Two qubits with XY exchange, and two modes with bond and transverse coupling

With Pauli matrices X, Y, Z and untruncated oscillators a and b, in units of a's quantum,
H = Z₁ + Z₂ + 0.25(X₁X₂ + Y₁Y₂) + a†a + 2b†b + 0.2(X₁X₂ + Y₁Y₂)(a + a†) + 0.4X₂(b + b†).
Bound the ground energy E from below, by sums of squares and by constraints on the ground state's moments.

Bounds are rounded outwards (lower ones down, upper ones up). Gaps and percentages come from the printed numbers, unless stated otherwise.

H is real and commutes with Z₁Z₂(−1)^(b†b). A Ritz state with up to 4 quanta gives E ≤ −2.04141227, which is S ≈ 0.0414 below the uncoupled level at −2.000. Dropping the squares A†A with A = 0.2(X₁X₂ + Y₁Y₂) + a and 2A†A with A = 0.2X₂ + b leaves −0.16 + Z₁ + Z₂ + 0.25(X₁X₂ + Y₁Y₂) + 0.08Z₁Z₂, so E ≥ −2.0800, a gap of 0.93 S.

Any other squares A†A may be dropped too, if what remains acts on the qubits alone. Letting A combine a, a†, b, b† and qubit operators of the same symmetry gives −2.0433, closing 95% of that gap. Further terms in A, the best pair first, with the runners-up in brackets:
iY₁Z₂b and iY₁Z₂b†: −2.04205, 98% closed (in their place, the pair with iY₁Z₂a would reach about −2.04205 and that with X₁Z₂b −2.04205).
X₁b and X₁b†: −2.04159, 99.5% closed (in their place, the pair with iY₁b would reach about −2.04160 and that with Z₁Z₂b −2.04166).
Z₁Z₂a and Z₁Z₂a†: −2.041443, 99.9% closed (in their place, the pair with Z₂a would reach about −2.041461 and that with Z₁a −2.041531).

Pruned and rounded, such a certificate is H = R + Σ Qᵢⱼvᵢ†vⱼ, with Q positive semidefinite and given by its lower triangle:
v = (X₁X₂, Y₁Y₂, a),
Q = [0.041; 0.04, 0.041; 0.2, 0.2, 1].
v = (X₂, iY₂, b, b†),
Q = [0.461; −0.426, 0.416; 0.31, −0.09, 1.98; 0.09, −0.09, 0, 0.02].
Expanding reproduces H's terms with oscillators, here up to adjoints:
X₂b: 0.31 + 0.09 = 0.4
X₁X₂a: 0.2
Y₁Y₂a: 0.2
a†a: 1
b†b: 1.98 + 0.02 = 2
iY₂b: 0.09 − 0.09 = 0
What remains is R = −0.979 + Z₁ + 0.148Z₂ + 0.25(X₁X₂ + Y₁Y₂) + 0.08Z₁Z₂, whose lowest eigenvalue gives E ≥ −2.047. This short version closes 86% of the first gap.

Allowing every A that is linear in the oscillators is the same as minimizing ⟨H⟩ over moments of degree 2 with all ⟨A†A⟩ ≥ 0, and gives −2.0414164. An eigenstate also has ⟨[H, O]⟩ = 0, which that optimum violates. Of the most violated cases, these four gain most, with shares from unrounded bounds:
[H, X₁X₂a²] = −0.4a + 0.4Z₁Z₂a − 2X₁X₂a² + 2i(X₁Y₂a² + Y₁X₂a²) has the mean −0.0028. Imposed alone, it closes 8.9% of what is left.
[H, X₁X₂b²] = −0.8X₁b − 4X₁X₂b² + 2i(X₁Y₂b² + Y₁X₂b²) has the mean −0.0017. Imposed alone, it closes 3.7% of what is left.
[H, Y₁Y₂a] = −0.2 + 0.2Z₁Z₂ − 2i(X₁Y₂a + Y₁X₂a) − Y₁Y₂a + 0.8i(Y₁Z₂ab + Y₁Z₂b†a) has the mean 5.3e-4. Imposed alone, it closes 1.4% of what is left.
[H, iY₁X₂a] = −0.2(Z₁ − Z₂) − 0.5(Z₁a − Z₂a) + 2(X₁X₂a − Y₁Y₂a) − iY₁X₂a − 0.4(Z₁a² + Z₁a†a − Z₂a² − Z₂a†a) has the mean 5.2e-4. Imposed alone, it closes 1.4% of what is left.
A ground state has ⟨O†[H, O]⟩ ≥ 0 as well, since O cannot lower its energy. The cases that limit the fourth moments are
O = a²: ⟨0.4(X₁X₂a†²a + Y₁Y₂a†²a) + 2a†²a²⟩ ≤ 0.
O = ab: ⟨0.4X₂a†b†a + 0.2(X₁X₂a†b†b + Y₁Y₂a†b†b) + 3a†b†ab⟩ ≤ 0.
O = b²: ⟨0.8X₂b†²b + 4b†²b²⟩ ≤ 0.

In the table O runs over the products whose commutator fits the degree, and ⟨Oᵢ†[H, Oⱼ]⟩ is a positive matrix.
constraints | moments | lower bound | gap/S | time
degree 2: squares | 65 | −2.0414164 | 1.0e-4 | 20 ms
and [H, O] | 65 | −2.0414145 | 5.4e-5 | 10 ms
and O†[H, O] | 65 | −2.0414145 | 5.4e-5 | 40 ms
degree 4: squares alone | 291 | −2.0414164 | 1.0e-4 | 0.1 s
and O†[H, O] for O = a², ab, b² | 291 | −2.04141230 | 7.2e-7 | 0.2 s
and [H, O] | 291 | −2.04141229 | 4.8e-7 | 0.3 s
and O†[H, O] | 291 | −2.04141229* | 4.8e-7 | 0.4 s
*Proved, but the solver was too inaccurate to tell whether these constraints give more.
Squares of degree 4 alone gain nothing, as their quartic terms cannot cancel. The solver's residuals are bounded with the ground state's ‖aᵏψ‖ ≤ 0.4ᵏ and ‖bᵏψ‖ ≤ 0.2ᵏ, which follow from taking those powers for O. Maximizing ⟨H⟩ under the last row's constraints gives E ≤ −2.0414122 with no trial state.

With ⟨H⟩ held below the Ritz bound, the sixth row encloses these moments of the equal mixture of ground states:
moment | first row's optimum (uncertified) | proved
⟨Z₁⟩ | −0.999 | [−0.9995, −0.9994]
⟨Z₂⟩ | −0.979 | [−0.9788, −0.9787]
⟨X₁X₂⟩ | −0.005 | [−0.0054, −0.0053]
⟨Y₁Y₂⟩ | −1e-4 | [−0.0002, −0.0001]
⟨X₂b⟩ | −0.105 | [−0.1046, −0.1045]
⟨X₁X₂a⟩ | −0.002 | [−0.0017, −0.0016]
⟨Y₁Y₂a⟩ | −3e-4 | [−0.0003, −0.0002]
⟨a²⟩ | 4e-4 | [0.0003, 0.0004]
⟨a†a⟩ | within 1e-4 of 0 | [0.0000, 0.0001]